# Second-order perturbation theory made rigorous with dressed annihilators: two C–H σ bonds and one lone pair of [H₃C···H···SCH₃]⁻ with H1 1.20 Å from C2 and 1.73 Å from S

The reacting complex [H₃C···H···SCH₃]⁻, with H1 1.20 Å from C2 and 1.73 Å from S, in a straight line. Bond lengths in Å: C2–H3 1.08. We keep 6 electrons in 5 localized RHF/def2-SVP orbitals, and freeze the other 30. Filled in the mean field: 1 = σ(C2–H3), 2 = σ(H1–C2), 3 = p(S). Empty: 4 = σ*(C2–H3), 5 = σ*(H1–C2).

H = Σ h_pq E_pq + ½ Σ (pq|rs) (E_pq E_rs − δ_qr E_ps), where E_pq = a†_p↑ a_q↑ + a†_p↓ a_q↓. It is defined by these rounded integrals, in units of 10 millihartree, with h_pq = h_qp and (pq|rs) = (qp|rs) = (rs|pq). Any others are zero.
h11 = −225, h22 = −225, h33 = −130, h44 = −142, h55 = −140, h12 = −14, h14 = −19, h15 = 6, h24 = −5, h25 = 8, h45 = 2
(11|11) = 68, (11|22) = 41, (11|33) = 16, (11|44) = 62, (11|55) = 37, (22|22) = 65, (22|33) = 22, (22|44) = 43, (22|55) = 59, (33|33) = 46, (33|44) = 16, (33|55) = 27, (44|44) = 63, (44|55) = 39, (55|55) = 61
(12|12) = 2, (14|14) = 15, (15|15) = 1, (24|24) = 2, (25|25) = 14, (35|35) = 1, (45|45) = 2
(11|12) = 1, (11|14) = −1, (11|15) = −1, (11|24) = 3, (11|25) = −9, (11|45) = −1, (22|12) = 3, (22|14) = 9, (22|15) = −2, (22|24) = 1, (22|25) = −1, (33|12) = 1, (33|14) = 1, (33|25) = 4, (44|12) = 1, (44|15) = −1, (44|24) = 2, (44|25) = −10, (55|12) = 2, (55|14) = 8, (55|15) = −2, (55|25) = 5
(12|14) = 1, (12|15) = −1, (12|24) = 2, (12|45) = −1, (14|24) = −1, (14|25) = −4, (15|24) = −1, (15|45) = 1, (24|45) = −2

Proved bounds are rounded outwards, and the gaps between them come from the printed numbers. Means, estimates and other approximate numbers below are rounded one at a time, so a list of them can miss its exact total in the last digit, and one that shows as zero may just be small.

The aim is to bound the lowest energy E of 6 electrons from below. The plan, which follows Hastings, is to square operators that annihilate the ground state to first order in the repulsion. Write E12 for E_pq with p = 1 and q = 2, n1 = E11, T12 = E12 + E21, a1 = a_1↑ and |A|² = A†A.

## Normal order about the mean field

The mean-field determinant Φ = |22200⟩ has the energy −669, which is worked out below. Let i and j run over its filled orbitals and a and b over its empty ones, and count holes and excited electrons by x1 = 2 − n1, x2 = 2 − n2, x3 = 2 − n3, x4 = n4 and x5 = n5. Then
H = −669 + F + V + V† + W,
where V = ½ Σ (ia|jb) E_ai E_bj excites two electrons:
V = 7.5 E41² − E41E42 − 4 E41E52 + 0.5 E51² − E51E42 + E42² + 7 E52² + 0.5 E53²
W is the rest of the repulsion, written with operators X_pq (p ≤ q) that give zero on Φ: the de-excitations E_ia, the T_ij and T_ab, and δn_p, which is n_p less its value in Φ. It is Σ (pq|rs) X_pq† X_rs, with a factor ½ on each term in which neither X is a de-excitation. That leaves a one-electron operator F. It is the Fock operator, measured from Φ,
45 x1 + 36 x2 + 8 x3 + 83 x4 + 90 x5 − 8 T12 − 2 T14 + T15 + T24 − 2 T25
less the self-repulsion that W gives to a single hole or excited electron, which is ½ Σ_k (ik|kj) or ½ Σ_c (ac|cb), summed over the orbitals on its own side:
F = 10 x1 + 2.5 x2 − 15 x3 + 50.5 x4 + 58.5 x5 − 6 T12 − 2 T14 + T15 + T24 − 2 T25

## A trial state

H is small enough to diagonalize numerically, so we use the ground state and its energy to choose a short trial state, allowing up to seven configurations and 26 determinants in all. For an upper bound, mix these configurations, where |2↑20↓⟩ means a†_1↑ a†_1↓ a†_2↑ a†_3↑ a†_3↓ a†_5↓ acting on the vacuum, and so on:
φ1 = |22200⟩
φ2 = |02220⟩
φ3 = |20202⟩
φ4 = |↑↑2↓↓⟩ + |↑↓2↑↓⟩ − 2|↑↓2↓↑⟩ − 2|↓↑2↑↓⟩ + |↓↑2↓↑⟩ + |↓↓2↑↑⟩
φ5 = |2↑20↓⟩ − |2↓20↑⟩
φ6 = |↑22↓0⟩ − |↓22↑0⟩
φ7 = |2↑2↓0⟩ − |2↓2↑0⟩
The determinant |22200⟩ has the energy −2·225 − 2·225 − 2·130 + 68 + 65 + 46 + 4·41 + 4·16 + 4·22 − 2·2 = −669. By the Slater–Condon rules, the lower triangle of ⟨φi|H + 669|φj⟩ is
φ1: 0
φ2: 15, 169
φ3: 14, 0, 170
φ4: 24, 18, 18, 2142
φ5: −4, 0, 8, 18, 190
φ6: −4, −2, 0, 18, −14, 192
φ7: 2, −2, 0, 0, 0, 10, 160
Take ψ = 100 φ1 − 9 φ2 − 8 φ3 − φ4 + 3 φ5 + 2 φ6 − φ7. Then ⟨ψ|H + 669|ψ⟩ = −29375 and ⟨ψ|ψ⟩ = 10185, so E ≤ −669 − 29375/10185 ≤ −671.88.

For comparison, second-order perturbation theory lowers the energy by Σ (ia|jb)(2 (ia|jb) − (ib|ja))/(ε_a + ε_b − ε_i − ε_j). With the diagonal of the Fock matrix as ε, and one term for each set of orbitals, that is 225/256 + 2/247 + 52/254 + 1/270 + 4/238 + 196/252 + 1/196 ≈ 1.90. It is an estimate, and not a bound in either direction.

## Dropping the rest of the repulsion

W gives zero on Φ, so dropping it costs nothing at first order. But it has to be nonnegative, and the factor ½, or the rounding of the integrals, can spoil that. Here T12² has the coefficient 1, |E24|² has 2 and each of their cross terms 2, whose square is more than the product. Add a little of some |X|², and pay for that out of F, using |E_ia|² ≤ x_i + x_a, δn_p² ≤ 2 x_p, and T_pq² ≤ 2 x_p + 2 x_q for two filled or two empty orbitals. Where W has some to spare, it can give to F instead, because an integer q has q² ≥ ±q. We tune these amounts numerically for the best bound, together with the weights of the squares in the next section.

Since the δn add up to zero, δn5 can be eliminated, and an exact Cholesky factorization of the coefficients then shows that
W + 0.9 δn4² + 4.4 δn5² + 0.7 T12² + 1.4|E15|² + 3.3|E24|² + 0.6 T45² − 3.7 δn1² − 4.8 δn2² ≥ 0.
The terms after W are at most −0.9 x1 − 0.1 x2 + 6.3 x4 + 11.4 x5, which comes out of F.

## Dressing the annihilators

To first order the ground state is (1 − ½ Σ t_iajb E_ai E_bj) Φ, for some amplitudes t. To that order it is annihilated by a_a + θ_a and by a_i† + θ_i, where
θ_a = Σ t_iajb a_i E_bj (summed over i, j, b) and θ_i = −Σ t_iajb a_a† E_bj (summed over a, j, b).
Square each of these with a weight w_p, and add its partner w_p |θ_p†|², and the same for spin down. The squares contain w_p x_p, which comes out of F. Their cross terms add up to exactly V + V† if
t_iajb = (ia|jb)/(w_i + w_a + w_j + w_b).
What remains is the anticommutator w_p (θ†θ + θθ†), in which the partner has cancelled the terms with six fermion operators. To bound it, expand θ = Σ c_m m, where each m is a different product of three operators that create holes or excited electrons. Each m†m + mm† is at most 1. If m and m′ have no factor in common, m† anticommutes with m′. If they share one or two factors, their cross terms are at most ½ |c c′| or |c c′| times the number of holes and excited electrons in the spin orbitals that they don't share.

The constants add up to the second-order formula with w_a in place of ε_a and −w_i in place of ε_i, so the weights should be as large as F allows. Its coefficients of x, after paying for W, are (10.9, 2.6, −15, 44.2, 47.1). There are as many holes as excited electrons, so a chemical potential can move any amount from one side to the other. Only the sums w_i + w_a matter, and the tightest limit is about w3 + w4 ≤ 29.2. It can be worth exceeding a limit, but then the leftover one-electron operator goes negative, and that is paid for below. To avoid that, some must also be kept back for the cross terms, and a term b T_pq between two filled or two empty orbitals needs the amounts kept back from them to have a product of about b² or more. We alternate between tuning and adjusting what is kept back for the cross terms, and stop after three adjustments. Tuning the weights numerically, together with the changes to W, gives
w1 = 23, w2 = 16, w3 = 13, w4 = 13, w5 = 16
The second-order formula then gives 225/72 + 2/65 + 52/68 + 1/78 + 4/58 + 196/64 + 1/58 ≈ 7.08.
With Σ for the sum over the two spins, and rounding up,
θ1 = −(15/72) a4†E41 + (1/65) a4†E42 + (4/68) a4†E52 − (1/78) a5†E51 + (1/68) a5†E42
23 Σ (θ1†θ1 + θ1θ1†) ≤ 2.28 + 0.38 x1 + 0.47 x2 + 0.43 x4 + 0.48 x5
θ2 = (1/65) a4†E41 + (1/68) a4†E51 − (2/58) a4†E42 + (4/68) a5†E41 − (14/64) a5†E52
16 Σ (θ2†θ2 + θ2θ2†) ≤ 1.76 + 0.31 x1 + 0.25 x2 + 0.44 x4 + 0.41 x5
θ3 = −(1/58) a5†E53
13 Σ (θ3†θ3 + θ3θ3†) ≤ 0.01
θ4 = (15/72) a1E41 − (1/65) a1E42 − (4/68) a1E52 − (1/65) a2E41 − (1/68) a2E51 + (2/58) a2E42
13 Σ (θ4†θ4 + θ4θ4†) ≤ 1.32 + 0.41 x1 + 0.44 x2 + 0.21 x4 + 0.26 x5
θ5 = (1/78) a1E51 − (1/68) a1E42 − (4/68) a2E41 + (14/64) a2E52 + (1/58) a3E53
16 Σ (θ5†θ5 + θ5θ5†) ≤ 1.73 + 0.33 x1 + 0.35 x2 + 0.07 x3 + 0.27 x4 + 0.22 x5

Subtracting all this leaves the one-electron operator
−13.53 x1 − 14.91 x2 − 28.07 x3 + 29.85 x4 + 29.73 x5 − 6 T12 − 2 T14 + T15 + T24 − 2 T25
It is zero in Φ. Filling the lowest eigenvectors of its matrix, with their eigenvalues bounded in exact arithmetic, shows that it is never below −1.83. Hence
E ≥ −669 − 2.28 − 1.76 − 0.01 − 1.32 − 1.73 − 1.83 = −677.93

The lower bound is at most 6.05 below the upper bound. Evaluating each nonnegative part in ψ shows where that slack lies.

| part | slack |
| --- | --- |
| the squares of the dressed operators | 2.84 |
| their partners | 0.05 |
| the bounds on the anticommutators | 0.13 |
| the dropped W, and the bounds on the terms added to it | 1.09 |
| the leftover one-electron operator | 1.94 |

We also tried keeping parts of |E14|² and |E25|² back from W and dressing them too, but tuning showed that little or nothing is worth keeping, so we stay with the simpler proof. For such a try we roughly estimate each de-excitation's gain, and take up to four, in the order of their orbitals, from those whose estimates are over 8% of the largest.

## Result

So −677.93 ≤ E ≤ −671.88 is proved for this Hamiltonian. The window is 6.05 wide (about 61 millihartree), against the 2.88 by which the upper bound lies below the mean-field determinant. Diagonalizing in floating point gives E ≈ −671.99, which isn't part of the proof.

# The same method for 6 electrons in 5 orbitals of [H₃C···H···SCH₃]⁻ with H1 1.48 Å from C2 and 1.45 Å from S

The reacting complex [H₃C···H···SCH₃]⁻, with H1 1.48 Å from C2 and 1.45 Å from S, in a straight line. Bond lengths in Å: C2–H3 1.08. We keep 6 electrons in 5 localized RHF/def2-SVP orbitals, and freeze the other 30. Filled in the mean field: 1 = σ(C2–H3), 2 = σ(H1–C2), 3 = p(S). Empty: 4 = σ*(C2–H3), 5 = σ*(C2–H1–S).

H = Σ h_pq E_pq + ½ Σ (pq|rs) (E_pq E_rs − δ_qr E_ps), where E_pq = a†_p↑ a_q↑ + a†_p↓ a_q↓. It is defined by these rounded integrals, in units of 10 millihartree, with h_pq = h_qp and (pq|rs) = (qp|rs) = (rs|pq). Any others are zero.
h11 = −220, h22 = −199, h33 = −134, h44 = −137, h55 = −127, h12 = −13, h14 = −18, h15 = −4, h24 = −5, h25 = −11, h45 = −2
(11|11) = 68, (11|22) = 41, (11|33) = 16, (11|44) = 62, (11|55) = 31, (22|22) = 57, (22|33) = 22, (22|44) = 43, (22|55) = 47, (33|33) = 46, (33|44) = 16, (33|55) = 32, (44|44) = 63, (44|55) = 32, (55|55) = 56
(12|12) = 2, (14|14) = 15, (15|15) = 1, (24|24) = 2, (25|25) = 10, (35|35) = 1, (45|45) = 1
(11|12) = 1, (11|14) = −1, (11|15) = 1, (11|24) = 3, (11|25) = 9, (11|45) = 1, (22|12) = 3, (22|14) = 9, (22|15) = 2, (22|24) = 1, (22|25) = 5, (33|12) = 1, (33|14) = 1, (33|25) = −5, (44|12) = 1, (44|14) = 1, (44|15) = 1, (44|24) = 2, (44|25) = 10, (55|12) = 2, (55|14) = 6, (55|15) = 1, (55|25) = −6
(12|14) = 1, (12|15) = 1, (12|24) = 2, (12|45) = 1, (14|24) = −1, (14|25) = 3, (15|24) = 1, (15|45) = 1, (24|45) = 1

The aim is to bound the lowest energy E of 6 electrons from below.

## Normal order about the mean field

The mean-field determinant Φ = |22200⟩ has the energy −623, which is worked out below. Let i and j run over its filled orbitals and a and b over its empty ones, and count holes and excited electrons by x1 = 2 − n1, x2 = 2 − n2, x3 = 2 − n3, x4 = n4 and x5 = n5. Then
H = −623 + F + V + V† + W,
where V = ½ Σ (ia|jb) E_ai E_bj excites two electrons:
V = 7.5 E41² − E41E42 + 3 E41E52 + 0.5 E51² + E51E42 + E42² + 5 E52² + 0.5 E53²
W is the rest of the repulsion, written with operators X_pq (p ≤ q) that give zero on Φ: the de-excitations E_ia, the T_ij and T_ab, and δn_p, which is n_p less its value in Φ. That leaves a one-electron operator F. It is the Fock operator, measured from Φ,
40 x1 + 18 x2 + 12 x3 + 88 x4 + 81 x5 − 7 T12 − T14 + T15 + T24 + T25
less the self-repulsion that W gives to a single hole or excited electron, which is ½ Σ_k (ik|kj) or ½ Σ_c (ac|cb), summed over the orbitals on its own side:
F = 5 x1 − 11.5 x2 − 11 x3 + 56 x4 + 52.5 x5 − 5 T12 − T14 + T15 + T24 + T25

## A trial state

H is small enough to diagonalize numerically, so we use the ground state and its energy to choose a short trial state, allowing up to seven configurations and 26 determinants in all. For an upper bound, mix these configurations, where |2↑20↓⟩ means a†_1↑ a†_1↓ a†_2↑ a†_3↑ a†_3↓ a†_5↓ acting on the vacuum, and so on:
φ1 = |22200⟩
φ2 = |02220⟩
φ3 = |20202⟩
φ4 = |↑↑2↓↓⟩ + |↑↓2↑↓⟩ − 2|↑↓2↓↑⟩ − 2|↓↑2↑↓⟩ + |↓↑2↓↑⟩ + |↓↓2↑↑⟩
φ5 = |2↑20↓⟩ − |2↓20↑⟩
φ6 = |2↑2↓0⟩ − |2↓2↑0⟩
φ7 = |↑22↓0⟩ − |↓22↑0⟩
The determinant |22200⟩ has the energy −2·220 − 2·199 − 2·134 + 68 + 57 + 46 + 4·41 + 4·16 + 4·22 − 2·2 = −623. By the Slater–Condon rules, the lower triangle of ⟨φi|H + 623|φj⟩ is
φ1: 0
φ2: 15, 169
φ3: 10, 0, 143
φ4: −18, −12, −12, 1872
φ5: 2, 0, −20, 24, 144
φ6: 2, −2, 0, 0, 0, 134
φ7: −2, 2, 0, −12, 10, 8, 192
Take ψ = 100 φ1 − 9 φ2 − 7 φ3 + φ4 − 3 φ5 − 2 φ6 + φ7. Then ⟨ψ|H + 623|ψ⟩ = −23232 and ⟨ψ|ψ⟩ = 10170, so E ≤ −623 − 23232/10170 ≤ −625.28.

For comparison, second-order perturbation theory lowers the energy by Σ (ia|jb)(2 (ia|jb) − (ib|ja))/(ε_a + ε_b − ε_i − ε_j). With the diagonal of the Fock matrix as ε, and one term for each set of orbitals, that is 225/256 + 2/234 + 28/227 + 1/242 + 4/212 + 100/198 + 1/186 ≈ 1.54.

## Dropping the rest of the repulsion

W gives zero on Φ, so dropping it costs nothing at first order. But it has to be nonnegative, and the factor ½, or the rounding of the integrals, can spoil that. Here T12² has the coefficient 1, |E24|² has 2 and each of their cross terms 2, whose square is more than the product. Add a little of some |X|², and pay for that out of F, using |E_ia|² ≤ x_i + x_a, δn_p² ≤ 2 x_p, and T_pq² ≤ 2 x_p + 2 x_q for two filled or two empty orbitals. Where W has some to spare, it can give to F instead, because an integer q has q² ≥ ±q.

Since the δn add up to zero, δn5 can be eliminated, and an exact Cholesky factorization of the coefficients then shows that
W + 0.6 δn4² + 1.6 δn5² + 0.5 T12² + 1.9|E15|² + 2.7|E24|² + 3.7|E25|² + 0.6 T45² − 3 δn1² ≥ 0.
The terms after W are at most −0.1 x1 + 7.4 x2 + 5.1 x4 + 10 x5, which comes out of F.

## Dressing the annihilators

The constants add up to the second-order formula with w_a in place of ε_a and −w_i in place of ε_i, so the weights should be as large as F allows. Its coefficients of x, after paying for W, are (5.1, −18.9, −11, 50.9, 42.5). Only the sums w_i + w_a matter, and the tightest limit is about w2 + w5 ≤ 23.6. It can be worth exceeding a limit, but then the leftover one-electron operator goes negative, and that is paid for below. Tuning the weights numerically, together with the changes to W, gives
w1 = 32, w2 = 8.3, w3 = 22, w4 = 9.8, w5 = 8.3
The second-order formula then gives 225/83.6 + 2/59.9 + 28/58.4 + 1/80.6 + 4/36.2 + 100/33.2 + 1/60.6 ≈ 6.36.
With Σ for the sum over the two spins, and rounding up,
θ1 = −(15/83.6) a4†E41 + (1/59.9) a4†E42 − (3/58.4) a4†E52 − (1/80.6) a5†E51 − (1/58.4) a5†E42
32 Σ (θ1†θ1 + θ1θ1†) ≤ 2.36 + 0.42 x1 + 0.51 x2 + 0.48 x4 + 0.52 x5
θ2 = (1/59.9) a4†E41 − (1/58.4) a4†E51 − (2/36.2) a4†E42 − (3/58.4) a5†E41 − (10/33.2) a5†E52
8.3 Σ (θ2†θ2 + θ2θ2†) ≤ 1.63 + 0.19 x1 + 0.16 x2 + 0.33 x4 + 0.32 x5
θ3 = −(1/60.6) a5†E53
22 Σ (θ3†θ3 + θ3θ3†) ≤ 0.02
θ4 = (15/83.6) a1E41 − (1/59.9) a1E42 + (3/58.4) a1E52 − (1/59.9) a2E41 + (1/58.4) a2E51 + (2/36.2) a2E42
9.8 Σ (θ4†θ4 + θ4θ4†) ≤ 0.79 + 0.32 x1 + 0.33 x2 + 0.14 x4 + 0.16 x5
θ5 = (1/80.6) a1E51 + (1/58.4) a1E42 + (3/58.4) a2E41 + (10/33.2) a2E52 + (1/60.6) a3E53
8.3 Σ (θ5†θ5 + θ5θ5†) ≤ 1.59 + 0.19 x1 + 0.22 x2 + 0.05 x3 + 0.16 x4 + 0.14 x5

Subtracting all this leaves the one-electron operator
−28.02 x1 − 28.42 x2 − 33.05 x3 + 39.99 x4 + 33.06 x5 − 5 T12 − T14 + T15 + T24 + T25
It is zero in Φ. Filling the lowest eigenvectors of its matrix, with their eigenvalues bounded in exact arithmetic, shows that it is never below −0.98. Hence
E ≥ −623 − 2.36 − 1.63 − 0.02 − 0.79 − 1.59 − 0.98 = −630.37

The lower bound is at most 5.09 below the upper bound.

| part | slack |
| --- | --- |
| the squares of the dressed operators | 2.86 |
| their partners | 0.04 |
| the bounds on the anticommutators | 0.12 |
| the dropped W, and the bounds on the terms added to it | 1.04 |
| the leftover one-electron operator | 1.02 |
| rounding of the total and of the rows above | 0.01 |

We also tried keeping parts of |E14|² and |E25|² back from W and dressing them too, but that raised the bound by only about 0.36, so we stay with the simpler proof.

## Result

So −630.37 ≤ E ≤ −625.28 is proved for this Hamiltonian. The window is 5.09 wide (about 51 millihartree), against the 2.28 by which the upper bound lies below the mean-field determinant. Diagonalizing in floating point gives E ≈ −625.38, which isn't part of the proof.

# The same method for 6 electrons in 5 orbitals of [H₃C···H···SCH₃]⁻ with H1 1.78 Å from C2 and 1.37 Å from S

The reacting complex [H₃C···H···SCH₃]⁻, with H1 1.78 Å from C2 and 1.37 Å from S, in a straight line. Bond lengths in Å: C2–H3 1.08. We keep 6 electrons in 5 localized RHF/def2-SVP orbitals, and freeze the other 30. Filled in the mean field: 1 = σ(C2–H3), 2 = sp(C2), 3 = p(S). Empty: 4 = σ*(C2–H3), 5 = σ*(C2–H1–S).

H = Σ h_pq E_pq + ½ Σ (pq|rs) (E_pq E_rs − δ_qr E_ps), where E_pq = a†_p↑ a_q↑ + a†_p↓ a_q↓. It is defined by these rounded integrals, in units of 10 millihartree, with h_pq = h_qp and (pq|rs) = (qp|rs) = (rs|pq). Any others are zero.
h11 = −215, h22 = −182, h33 = −131, h44 = −132, h55 = −114, h12 = −12, h14 = −17, h15 = −3, h24 = −5, h25 = −12, h45 = −2
(11|11) = 68, (11|22) = 41, (11|33) = 15, (11|44) = 62, (11|55) = 26, (22|22) = 53, (22|33) = 20, (22|44) = 43, (22|55) = 38, (33|33) = 46, (33|44) = 15, (33|55) = 34, (44|44) = 63, (44|55) = 27, (55|55) = 54
(12|12) = 2, (14|14) = 15, (15|15) = 1, (24|24) = 3, (25|25) = 7, (35|35) = 1, (45|45) = 1
(11|12) = 1, (11|14) = −1, (11|24) = 3, (11|25) = 8, (22|12) = 3, (22|14) = 9, (22|15) = 1, (22|24) = 1, (22|25) = 7, (33|12) = 1, (33|14) = 1, (33|25) = −5, (44|12) = 1, (44|14) = 1, (44|24) = 2, (44|25) = 9, (55|12) = 2, (55|14) = 4, (55|15) = 1, (55|25) = −6
(12|14) = 1, (12|15) = 1, (12|24) = 2, (12|45) = 1, (14|24) = −1, (14|25) = 3, (15|24) = 1, (15|45) = 1, (24|45) = 1

The aim is to bound the lowest energy E of 6 electrons from below.

## Normal order about the mean field

The mean-field determinant Φ = |22200⟩ has the energy −589, which is worked out below. Let i and j run over its filled orbitals and a and b over its empty ones, and count holes and excited electrons by x1 = 2 − n1, x2 = 2 − n2, x3 = 2 − n3, x4 = n4 and x5 = n5. Then
H = −589 + F + V + V† + W,
where V = ½ Σ (ia|jb) E_ai E_bj excites two electrons:
V = 7.5 E41² − E41E42 + 3 E41E52 + 0.5 E51² + E51E42 + 1.5 E42² + 3.5 E52² + 0.5 E53²
W is the rest of the repulsion, written with operators X_pq (p ≤ q) that give zero on Φ: the de-excitations E_ia, the T_ij and T_ab, and δn_p, which is n_p less its value in Φ. That leaves a one-electron operator F. It is the Fock operator, measured from Φ,
37 x1 + 9 x2 + 15 x3 + 90 x4 + 73 x5 − 6 T12 − T15 + T24 − 2 T45
less the self-repulsion that W gives to a single hole or excited electron, which is ½ Σ_k (ik|kj) or ½ Σ_c (ac|cb), summed over the orbitals on its own side:
F = 2 x1 − 18.5 x2 − 8 x3 + 58 x4 + 45.5 x5 − 4 T12 − T15 + T24 − 2 T45

## A trial state

H is small enough to diagonalize numerically, so we use the ground state and its energy to choose a short trial state, allowing up to seven configurations and 26 determinants in all. For an upper bound, mix these configurations, where |2↑2↓0⟩ means a†_1↑ a†_1↓ a†_2↑ a†_3↑ a†_3↓ a†_4↓ acting on the vacuum, and so on:
φ1 = |22200⟩
φ2 = |02220⟩
φ3 = |20202⟩
φ4 = |↑↑2↓↓⟩ + |↑↓2↑↓⟩ − 2|↑↓2↓↑⟩ − 2|↓↑2↑↓⟩ + |↓↑2↓↑⟩ + |↓↓2↑↑⟩
φ5 = |20220⟩
φ6 = |2↑2↓0⟩ − |2↓2↑0⟩
φ7 = |2↑20↓⟩ − |2↓20↑⟩
The determinant |22200⟩ has the energy −2·215 − 2·182 − 2·131 + 68 + 53 + 46 + 4·41 + 4·15 + 4·20 − 2·2 = −589. By the Slater–Condon rules, the lower triangle of ⟨φi|H + 589|φj⟩ is
φ1: 0
φ2: 15, 167
φ3: 7, 0, 133
φ4: −18, −12, −12, 1710
φ5: 3, 2, 1, 6, 148
φ6: 2, −2, 0, 0, 4, 124
φ7: 0, 0, −26, 30, 2, −4, 116
Take ψ = 100 φ1 − 9 φ2 − 5 φ3 + φ4 − 2 φ5 − 2 φ6 − φ7. Then ⟨ψ|H + 589|ψ⟩ = −19798 and ⟨ψ|ψ⟩ = 10132, so E ≤ −589 − 19798/10132 ≤ −590.95.

For comparison, second-order perturbation theory lowers the energy by Σ (ia|jb)(2 (ia|jb) − (ib|ja))/(ε_a + ε_b − ε_i − ε_j). With the diagonal of the Fock matrix as ε, and one term for each set of orbitals, that is 225/254 + 2/226 + 28/209 + 1/220 + 9/198 + 49/164 + 1/176 ≈ 1.38.

## Dropping the rest of the repulsion

W gives zero on Φ, so dropping it costs nothing at first order. But it has to be nonnegative, and the factor ½, or the rounding of the integrals, can spoil that. Here |E15|² has the coefficient 1, T45² has 0.5 and each of their cross terms 1, whose square is more than the product. Add a little of some |X|², and pay for that out of F, using |E_ia|² ≤ x_i + x_a, δn_p² ≤ 2 x_p, and T_pq² ≤ 2 x_p + 2 x_q for two filled or two empty orbitals. Where W has some to spare, it can give to F instead, because an integer q has q² ≥ ±q.

Since the δn add up to zero, δn5 can be eliminated, and an exact Cholesky factorization of the coefficients then shows that
W + 0.6 T12² + 0.9|E15|² + 1.5|E24|² + 4.6|E25|² + 0.5 T45² − 2 δn1² − 2(δn1 + δn4)² ≥ 0.
Use (δn1 + δn4)² ≥ −x1 + x4. The terms after W are at most 2.1 x1 + 7.3 x2 + 0.5 x4 + 6.5 x5, which comes out of F.

## Dressing the annihilators

The constants add up to the second-order formula with w_a in place of ε_a and −w_i in place of ε_i, so the weights should be as large as F allows. Its coefficients of x, after paying for W, are (−0.1, −25.8, −8, 57.5, 39). Only the sums w_i + w_a matter, and the tightest limit is about w2 + w5 ≤ 13.2. It can be worth exceeding a limit, but then the leftover one-electron operator goes negative, and that is paid for below. Tuning the weights numerically, together with the changes to W, gives
w1 = 19, w2 = 3.7, w3 = 25, w4 = 16, w5 = 3.7
The second-order formula then gives 225/70 + 2/54.7 + 28/42.4 + 1/45.4 + 9/39.4 + 49/14.8 + 1/57.4 ≈ 7.49.
With Σ for the sum over the two spins, and rounding up,
θ1 = −(15/70) a4†E41 + (1/54.7) a4†E42 − (3/42.4) a4†E52 − (1/45.4) a5†E51 − (1/42.4) a5†E42
19 Σ (θ1†θ1 + θ1θ1†) ≤ 2.08 + 0.4 x1 + 0.5 x2 + 0.51 x4 + 0.55 x5
θ2 = (1/54.7) a4†E41 − (1/42.4) a4†E51 − (3/39.4) a4†E42 − (3/42.4) a5†E41 − (7/14.8) a5†E52
3.7 Σ (θ2†θ2 + θ2θ2†) ≤ 1.76 + 0.17 x1 + 0.15 x2 + 0.31 x4 + 0.3 x5
θ3 = −(1/57.4) a5†E53
25 Σ (θ3†θ3 + θ3θ3†) ≤ 0.02
θ4 = (15/70) a1E41 − (1/54.7) a1E42 + (3/42.4) a1E52 − (1/54.7) a2E41 + (1/42.4) a2E51 + (3/39.4) a2E42
16 Σ (θ4†θ4 + θ4θ4†) ≤ 1.93 + 0.83 x1 + 0.86 x2 + 0.38 x4 + 0.45 x5
θ5 = (1/45.4) a1E51 + (1/42.4) a1E42 + (3/42.4) a2E41 + (7/14.8) a2E52 + (1/57.4) a3E53
3.7 Σ (θ5†θ5 + θ5θ5†) ≤ 1.72 + 0.19 x1 + 0.21 x2 + 0.04 x3 + 0.15 x4 + 0.13 x5

Subtracting all this leaves the one-electron operator
−20.69 x1 − 31.22 x2 − 33.04 x3 + 40.15 x4 + 33.87 x5 − 4 T12 − T15 + T24 − 2 T45
It is zero in Φ. Filling the lowest eigenvectors of its matrix, with their eigenvalues bounded in exact arithmetic, shows that it is never below −0.87. Hence
E ≥ −589 − 2.08 − 1.76 − 0.02 − 1.93 − 1.72 − 0.87 = −597.38

The lower bound is at most 6.43 below the upper bound.

| part | slack |
| --- | --- |
| the squares of the dressed operators | 4.29 |
| their partners | 0.04 |
| the bounds on the anticommutators | 0.11 |
| the dropped W, and the bounds on the terms added to it | 0.84 |
| the leftover one-electron operator | 1.16 |
| rounding of the total and of the rows above | −0.01 |

We also tried keeping parts of |E14|² and |E25|² back from W and dressing them too, but that raised the bound by only about 0.07, so we stay with the simpler proof.

## Result

So −597.38 ≤ E ≤ −590.95 is proved for this Hamiltonian. The window is 6.43 wide (about 64 millihartree), against the 1.95 by which the upper bound lies below the mean-field determinant. Diagonalizing in floating point gives E ≈ −591.04, which isn't part of the proof.